Exactly solvable pieces for the spin-5/2 Heisenberg model on a four-coordinated trigonal net, J = (1/2, 1/2, 1)

Spins 5/2 sit on an infinite four-coordinated trigonal net. Its 3D cell has twelve sites (A1 to A12), and A5(1,0,1) is A5 shifted by (1,0,1) cells. Each cell's 24 bonds form three symmetry classes:
class 1, J₁ = 1/2: A1–A3, A2–A7, A4–A5(1,0,1), A6–A9(0,0,1), A8–A10, A11–A12 (making dimers)
class 2, J₂ = 1/2: A1–A4, A1–A6, A2–A5, A2–A12(0,0,−1), A3–A5(1,1,0), A3–A9(1,0,0), A4–A7(0,−1,0), A6–A10(−1,−1,0), A7–A11(−1,0,0), A8–A9, A8–A12(0,1,−1), A10–A11 (making hexagons)
class 3, J₃ = 1: A1–A2, A3–A10, A4–A12, A5–A6(0,0,−1), A7–A8, A9–A11(−1,0,−1) (making dimers)
H = Σ J Sᵢ·Sⱼ counts each bond once, with ħ = 1. Bound the ground-state energy per site, e.

Decimal bounds are rounded outwards (lower ones down, upper ones up). Gaps and percentages come from the printed numbers.

Let cₖ be the mean of ⟨S·S⟩ over class k. The classes have 1/2, 1 and 1/2 bonds per site, so e = (1/4)c₁ + (1/2)c₂ + (1/2)c₃. An operator inequality on a small piece, averaged over its symmetry copies, constrains c₁, c₂ and c₃ in any state. Minimizing e under such constraints gives a lower bound. A piece's sites are numbered as listed, and a sum of spins shares its letter with its quantum number.

Single bonds allow −35/4 ≤ c₁, c₂, c₃ ≤ 25/4, so e ≥ −175/16, with the optimum c = (−35/4, −35/4, −35/4).

Stars.
(a) On the two-arm star {A1, A2, A3}, K = S₂+S₃ and T = S₁+K give S₁·K = (1/2)T(T+1) − (1/2)K(K+1) − 35/8, with minimum −15 at (K, T) = (5, 5/2) (next −25/2 at (4, 3/2), then −23/2 at (5, 7/2)). Its bonds 1–3 (class 1) and 1–2 (class 3) give c₁ + c₃ ≥ −15, which the last optimum's −35/2 violates.
(b) On the three-arm star {A1, A2, A4, A6}, K = S₂+S₃+S₄ and T = S₁+K give S₁·K = (1/2)T(T+1) − (1/2)K(K+1) − 35/8, with minimum −85/4 at (K, T) = (15/2, 5) (next −75/4 at (13/2, 4), then −65/4 at (11/2, 3)). Its bonds 1–3, 1–4 (class 2) and 1–2 (class 3) give 2c₂ + c₃ ≥ −85/4, which the last optimum's −105/4 violates.
By (a) and (b), e = (1/4)(c₁ + c₃) + (1/4)(2c₂ + c₃) ≥ −15/4 − 85/16 = −145/16, now at c = (−25/4, −25/4, −35/4).

Trial states give upper bounds.
Put A2, A3, A4, A6, A8 and A11 down and A1, A5, A7, A9, A10 and A12 up in every cell. Then 6 of 6, 12 of 12 and 6 of 6 bonds are antiparallel, so c = (−25/4, −25/4, −25/4) and e ≤ −125/16 = −7.8125.
On each antiparallel bond, with i up and j down, now apply exp(−2iθ SˣᵢSʸⱼ), and write s = sin θ, u = cos θ. These gates commute, and a partner of spin S shortens a site's mean spin by u^(2S). Summing 2S over a site's partners gives m = 20. With g = uᵐ⁻¹, a gated bond's ⟨S·S⟩ is multiplied by gᵢgⱼ + s(gᵢ + gⱼ):
  c₁ = −(25/4)u³⁸ − (25/2)su¹⁹
  c₂ = −(25/4)u³⁸ − (25/2)su¹⁹
  c₃ = −(25/4)u³⁸ − (25/2)su¹⁹
At s = 0.05, c ≈ (−6.5700, −6.5700, −6.5700) and e ≤ −8.2125.

Each row keeps the pieces above it, except in the last column. Gaps run from the exact fractions above to the −8.2125 of the gated state, relative to its magnitude.
pieces added | inequalities kept for these pieces (the strongest for each left side) | e ≥ | gap | e ≥ from these and single bonds
single bonds | 6 | −10.9375 | 33% | −10.9375
stars | 8 | −9.0625 | 10% | −9.0625
Of the inequalities kept in all rows together, six aren't printed above, as no bound in the table needs them.

So −9.0625 ≤ e ≤ −8.2125. The gated state leaves slack 1.8600 in (a) and 1.5400 in (b). Multiplied by 1/4 and 1/4, that is 55% and 45% of the gap of 0.8500. With e ≤ −8.2125, the inequalities above force c₁ ≤ −2.850; c₂ ≤ −4.550; c₃ ≤ −3.300.

Varying J₁ alone also uses:
  c₁ + c₂ + c₃ ≥ −85/4, from equal weights on the three-arm star {A1, A2, A3, A4}
The bound is then a broken line:
J₁ | optimal c | e ≥
0 to 1 | (−25/4, −25/4, −35/4) | −15/2 − (25/8)J₁
1 to 2 | (−35/4, −25/4, −25/4) | −25/4 − (35/8)J₁